Error bounds on the number of promoted electrons in cyanogen bromide

Cyanogen bromide, BrCN, is linear, in the order Br–C–N along z. It has Br–C = 1.79 Å and C–N = 1.16 Å. Ĥ is the Coulomb Hamiltonian of 16 electrons (32 more are frozen) in 11 orbitals: 9σ² 10σ² 11σ² 12σ² 4π⁴ 5π⁴ of Hartree–Fock (RHF) in cc-pVDZ, and the lowest 3 of the 4 virtual combinations closest to the STO-3G space. Its rounded integrals define a finite-basis problem, not the continuum one. Energies are in mEh, with totals counted from E(RHF) = −2664.673 Eh. The Fock levels are 9σ −1252 (53% on N), 10σ −1115 (75% on Br), 11σ −711 (55% on Br), 12σ −578 (83% on N), 4π −555 (41% on Br), 5π −446 (56% on Br), 13σ 217 (51% on Br) and 6π 289 (51% on C). Percentages are uncertified weights of orbitals on atoms and, below, of vectors in excitations i → a of the RHF determinant (only the largest are listed).

ψ is the lowest of 2377 ¹A₁ states (in C₂v), and A is the number of promoted electrons, the total occupation of the orbitals that RHF leaves empty. Operators are projected on these states. Enclose ⟨A⟩ in ψ from the means E, a and standard deviations σ, Δ of Ĥ, A in trial states φ: configuration interaction truncated by excitation rank. A sharp floor under the second level may be used. Bounds are rounded outwards. Widths are taken from the printed bounds; other table entries, intermediate steps and diagnostics use unrounded values.

As an exception, ratios quoted in the text come from the printed numbers. Bounds on sin θ are rounded up, and the worst-case cos θ down.

The one-electron matrix of A has the rounded eigenvalues 0 (×8), 1 (×3). Filling the unrounded ones from either end with 8 pairs gives A₋ = 0 ≤ A ≤ A₊ = 6. The determinant is an eigenstate of A, with Δ = 0, and its σ² = 409² is 25% 4π 5π → 6π², 20% 4π² → 6π² and 17% 5π² → 6π². The second ¹A₁ level (78% 5π → 6π), rounded down, is β = 269. A verified Cholesky factorization of Ĥ − β plus a rank-one term proves that only ψ lies below it (this step needs the whole matrix, and is not timed below).

Write ψ = φ cos θ + χ sin θ, with χ ⊥ φ. Any admixture of levels above β adds to the spread of φ's energy, so (Temple, Eckart) tan θ ≤ σ/(β − E), which for CISD is 134.6/(269 + 108.8): at worst, sin θ = 0.336 and cos θ = 0.9418. If B ⪰ 0 has mean b in φ, Cauchy–Schwarz gives ⟨B⟩ ≥ ⟨ψ|B|φ⟩²/b ≥ (b cos θ − Δ sin θ)²/b for a positive bracket (Weinhold). Here a = 0.143 and Δ = 0.5148. For B = A the bracket is 0.143×0.9418 − 0.5148×0.336 = −0.038, which adds nothing to A₋. For B = 6 − A the bracket is 5.857×0.9418 − 0.5148×0.336 = 5.343, so ⟨A⟩ ≤ 6 − 5.343²/5.857 ≈ 1.13.

The same steps for each trial state, with the milliseconds taken to find it, give:
φ | dimension | ms | E | σ | a | Δ | sin θ ≤ | lower | upper
RHF | 1 | <0.1 | 0.0 | 409 | 0.000 | 0 | 0.836 | A₋ | 4.19
CISD | 97 | 0.7 | −108.8 | 135 | 0.143 | 0.515 | 0.336 | A₋ | 1.13
CISDT | 449 | 9 | −110.4 | 119 | 0.149 | 0.527 | 0.299 | A₋ | 0.97
CISDTQ | 1281 | 180 | −116.5 | 24.3 | 0.176 | 0.586 | 0.0631 | 0.10 | 0.28
CISDTQ5 | 2049 | 1000 | −116.7 | 14.8 | 0.176 | 0.588 | 0.0384 | 0.133 | 0.230

Every other configuration has A ≥ 1, so the RHF determinant has a weight of at least 0.770 in ψ. The width at CISDTQ5 is 55% of 0.177, the distance from RHF's 0 to the uncertified true 0.177.

Diagonalization (uncertified) gives E₀ = −116.72 and ⟨A⟩ = 0.1769, and locates the slack. For some of the trial states, the table compares the bound on sin θ that an exact E₀ would allow with the true value, and then shows what the error χ is made of and how much it changes ⟨A⟩:
φ | E − E₀ | Eckart's √((E − E₀)/(β − E₀)) | true sin θ | χ | cosine of χ and (A − a)φ | linear term, sin 2θ ⟨χ, Aφ⟩ | ⟨A⟩ − a
CISD | 7.9 | 0.15 | 0.064 | 70% quadruples | 0.29 | 0.019 | 0.034
CISDT | 6.3 | 0.13 | 0.057 | 89% quadruples | 0.26 | 0.016 | 0.028
CISDTQ | 0.19 | 0.023 | 0.0081 | 63% 5-fold excitations | 0.11 | 0.0010 | 0.0014
CISDTQ5 | 0.067 | 0.014 | 0.0046 | 97% 6-fold excitations | 0.073 | 0.00040 | 0.00052

At CISDT, the bound on sin θ is 5.2 times the truth: it allows for an error only 386 above E₀, while the root-mean-square excitation is 2090. For CISDT, (A − a)φ is 90% doubles and χ mainly quadruples, and taking the two as parallel overstates the linear term 3.8-fold.

With CISDTQ5's sin θ ≤ 0.0384, other observables are bounded too:
observable | range | RHF | a | Δ | lower | upper
electric field gradient at N, Σq(3z² − r²)/r⁵ over all other charges q, about that nucleus (in a.u.) | [−3.65, 5.98] | −0.86 | −0.75 | 1.49 | −0.87 | −0.62
Br–C midpoint density, the density of all electrons halfway between those nuclei (in a₀⁻³) | [0.006, 0.207] | 0.1937 | 0.1928 | 0.0343 | 0.1899 | 0.1954

Varying Br–C, with new orbitals, CISDTQ5 gives:
Br–C | β − E | σ | sin θ ≤ | range | a | Δ | lower | upper
1.60 Å | 380 | 11.9 | 0.0314 | [0, 6] | 0.160 | 0.562 | 0.127 | 0.202
1.79 Å | 386 | 14.8 | 0.0384 | [0, 6] | 0.176 | 0.588 | 0.133 | 0.230
2.10 Å | 288 | 20.3 | 0.0704 | [0, 6] | 0.22 | 0.652 | 0.13 | 0.34
2.40 Å | 221 | 26.2 | 0.118 | [0, 6] | 0.30 | 0.745 | 0.14 | 0.55
2.90 Å | 143 | 35.8 | 0.244 | [0, 6] | 0.52 | 0.926 | 0.14 | 1.27